A quantum dot of six unit cubes in two layers

Layer 1:
A · ·
B · ·
C · ·

Layer 2:
· · ·
· · ·
D E F

Layers are stacked along z, with x to the right and y up the page. Bound the lowest eigenvalue λ of the continuum −∇² in the union of A to F, with ψ = 0 on its surface. Which shared faces matter most to the lower bound?

Bounds are rounded outwards (lower ones down, upper ones up). Gaps and losses come from the printed bounds.

Enlarging the dot lowers λ, so the enclosing 3×3×2 box gives λ ≥ π²(1/9 + 1/9 + 1/4) ≥ 4.660. The ball of the same volume 6, with a radius just under 1.1273, lies lower too (Faber–Krahn), so λ ≥ π²/1.1273² ≥ 7.766. Along a wall-to-wall chord of length ℓ, the kinetic energy is at least π²/ℓ² per unit probability. Summed over the axis-parallel chords through a point, 1/ℓ² is 1/9 + 1/4 + 1 = 49/36 in C and D; 1/9 + 1 + 1 = 19/9 in A, B, E and F. So λ ≥ 49π²/36 ≥ 13.43.

A plane section, which costs at least its own lowest level (certified separately), can replace two of the chords. Each cube then pays for its section and for the chord normal to it.

normal | sections and their lower bounds | a cheapest cube | λ ≥
x | ABCD 9.35; E, F 19.73 | D: 9.35 + π²/9 | 10.44
y | CDEF 9.35; A, B 19.73 | C: 9.35 + π²/9 | 10.44
z | ABC, DEF 10.96 | C: 10.96 + π²/4 | 13.42

The inscribed 1×3×1 box ABC gives λ ≤ 19π²/9 ≤ 20.84. A better trial state mixes the normalized ground states of three boxes, each extended by zero: u₁ on ABC (1×3×1, level 20.84), u₂ on DEF (3×1×1, level 20.84) and u₃ on CD (1×1×2, level 22.21). Where they overlap, (∫uᵢuⱼ, ∫∇uᵢ·∇uⱼ) is (0.214, 2.89) for u₁u₃ and u₂u₃. These are rounded to the safe side, and ψ = u₁ + u₂ + u₃ has ∫ψ² ≥ 3.856 and ∫|∇ψ|² ≤ 75.45, so λ ≤ 19.57.

Hersch's method gives each shared face its own number p, and adds p∫ψ² over that face to the energy on one side and −p∫ψ² on the other, which changes nothing in total. Each cube then separates into intervals with these Robin coefficients at their ends (∞ at walls), and λ is at least the lowest cube's level. The table gives each interval's two coefficients and its ground state, with rounded constants and coordinates measured within the cube, and adds up the exact levels, each rounded down.

cube | x ends: ground state | y | z | level ≥
A | (∞, ∞): sin(πx) | (−1.7, ∞): sinh(1.55(1−y)) | (∞, ∞): sin(πz) | 9.86 − 2.42 + 9.86 = 17.30
B | (∞, ∞): sin(πx) | (−1.6, 1.7): sinh(1.60(1−y) + 1.7) | (∞, ∞): sin(πz) | 9.86 − 2.55 + 9.86 = 17.17
C | (∞, ∞): sin(πx) | (∞, 1.6): sin(2.20y) | (∞, 0): sin(πz/2) | 9.86 + 4.83 + 2.46 = 17.15
D | (∞, 1.6): sin(2.20x) | (∞, ∞): sin(πy) | (0, ∞): cos(πz/2) | 4.83 + 9.86 + 2.46 = 17.15
E | (−1.6, 1.7): sinh(1.60(1−x) + 1.7) | (∞, ∞): sin(πy) | (∞, ∞): sin(πz) | −2.55 + 9.86 + 9.86 = 17.17
F | (−1.7, ∞): sinh(1.55(1−x)) | (∞, ∞): sin(πy) | (∞, ∞): sin(πz) | −2.42 + 9.86 + 9.86 = 17.30

Hence λ ≥ 17.15, set by C and D, which beats the planes' 13.42. Subdividing tightens this. Each row below uses the optimal p on its grid for the lower bound, and Rayleigh–Ritz with piecewise triquadratic functions for the upper one. Graded parts grow as 1:3:5 from both ends.

parts per side | numbers p | functions | lower | upper | gap/upper | time
1 | 5 | 11 | 17.18 | 18.79 | 8.6% | 9 ms
2 equal | 92 | 207 | 17.55 | 18.53 | 5.3% | 30 ms
4 equal | 944 | 2303 | 17.95 | 18.39 | 2.4% | 0.1 s
4 graded | 944 | 2303 | 18.06 | 18.37 | 1.7% | 0.1 s
6 graded | 3420 | 8591 | 18.19 | 18.34 | 0.82% | 0.7 s

The undivided cubes give 17.18 with optimal p. Here one face at a time is held at p = 0, a plain Neumann cut, and the others are re-optimized.

face | size of its best p | λ ≥ | loss
B–C or D–E | 1.60 | 15.97 | 1.21
A–B or E–F | 1.74 | 17.12 | 0.06
C–D | 0 | 17.18 | <0.01

The largest p, 1.74 at A–B (tied with one other), isn't the most needed: its two cubes hold 12% of the best trial state, and those of B–C hold 49%.